Frustrating spins 5/2 on a polyhedron of 6 triangles and 1 quadrilateral

All 6 sites have spin s = 5/2. H = Σ J Sᵢ·Sⱼ over 11 bonds:
J = 1 on 1–2, 1–3, 1–4, 2–6, 4–6, 5–6
J = x on 2–3, 2–5, 3–4, 3–5, 4–5
As x rises from 0, bound the first point x* at which the ground state's total spin changes.

Bounds are rounded outwards (lower ones down, upper ones up), and the intercepts and slopes of the states' lines are rounded up. Percentages come from the printed bounds.

Write H = A + xB. For x ≤ 0, Lieb–Mattis applies to the sublattices {1,6} and {2,3,4,5}, of spins 2×5/2 = 5 and 4×5/2 = 10, so S = 5. Let E be the lowest energy with S = 5, and F that of the other 15 sectors. Certified diagonalization (0.6 s) gives, at x = 0:
S | multiplets | energy ≥ | slope ⟨B⟩ ≤
1 | 315 | −34.422 | −4.372
2 | 475 | −36.517 | 2.500
3 | 575 | −38.493 | 10.544
4 | 609 | −40.373 | 19.786
5 | 581 | −42.168 | 30.234
6 | 505 | −37.793 | 30.081
7 | 405 | −32.675 | 29.892
8 | 300 | −26.799 | 29.703
The 8 sectors left out have energy ≥ −32.165.

Split B into solvable pieces, with S(…) summing spins:
  0.5 S(2,4)·S(3,5) ≥ −0.5×5×(5 + 1) = −15
  0.25 S(2,3,5)² ≥ 0.25×(1/2)×(3/2) = 0.1875; likewise S(3,4,5)²
Pairs in several pieces get their full J: 2×0.5 = 1 on 2–3, 3–5 (and pairs equivalent by symmetry). Subtract the squares' s(s+1) terms, 1.5×8.75 = 13.125. So B ≥ −15 + 2×0.1875 − 13.125 = −27.75. By Weyl, F ≥ −40.373 − 27.75x while E's state at x = 0 gives E ≤ −42.167 + 30.234x, so x* ≥ 1.794/57.984 ≥ 0.0309.

E and F are concave, so they lie above their chords and below their states' lines ⟨A⟩ + x⟨B⟩. The spin holds while one of E's lines is under F's chords, and has changed once one of F's lines is under E's chords. A coarse scan first finds the spin changed at x = 0.5, so start there.
x = 0.5: E ≥ −27.92 with line −37.955 + 20.072x, and F ≥ −37.475 (S = 0) with line −31.84 − 11.267x.
  −42.167 + 30.234x minus F's chord is −1.794 at 0 and 10.425 at 0.5, so x* ≥ 0.5×1.794/12.219 ≥ 0.073.
  S = 4's line from x = 0, −40.372 + 19.786x, minus E's chord is 1.796 at 0 and −2.559 at 0.5, so x* ≤ 0.5×1.796/4.355 ≤ 0.21.
x = 0.1: E ≥ −39.158 with line −42.152 + 29.952x, and F ≥ −38.411 (S = 4) with line −40.354 + 19.439x.
  [0, 0.1] is safe: at worst, at 0.1, −39.156 < −38.411.
  −42.152 + 29.952x minus F's chord is −0.7458 at 0.1 and 10.299 at 0.5, so x* ≥ 0.1 + 0.4×0.7458/11.0448 ≥ 0.127.
  −40.354 + 19.439x minus E's chord is 0.7479 at 0.1 and −2.7145 at 0.5, so x* ≤ 0.1 + 0.4×0.7479/3.4624 ≤ 0.187.
x = 0.2: E ≥ −36.183 with line −42.087 + 29.523x, and F ≥ −36.49 (S = 4) with line −40.278 + 18.946x.
  −42.087 + 29.523x minus F's chord is −0.7237 at 0.1 and 0.3076 at 0.2, so x* ≥ 0.1 + 0.1×0.7237/1.0313 ≥ 0.1701.
  −40.278 + 18.946x minus E's chord is 0.7746 at 0.1 and −0.3058 at 0.2, so x* ≤ 0.1 + 0.1×0.7746/1.0804 ≤ 0.1717.
x = 0.171: E ≥ −37.0408 with line −42.1139 + 29.6678x, and F ≥ −37.0414 (S = 4) with line −40.3089 + 19.1084x.
  −42.1139 + 29.6678x minus F's chord is −0.73612 at 0.1 and 0.0006938 at 0.171, so x* ≥ 0.1 + 0.071×0.73612/0.7368138 ≥ 0.1709.
  −40.3089 + 19.1084x minus E's chord is 0.75994 at 0.1 and −0.0005636 at 0.171, so x* ≤ 0.1 + 0.071×0.75994/0.7605036 ≤ 0.1710.

So 0.1709 ≤ x* ≤ 0.1710. The width is 0.059% of the lower end, and Weyl's bound reached 18% of that end. To first order in x, S = 4 would cross at (−40.373 + 42.168)/(30.234 − 19.786) ≈ 0.172. Classical spins start to cant near 0.167. Further diagonalization finds a ground state with S = 4 at x = 0.172; S = 0 at x = 0.5; S = 1 at x = 1; S = 2 at x = 1.5 and 2; S = 3 at x = 3; S = 4 at x = 5 and 10.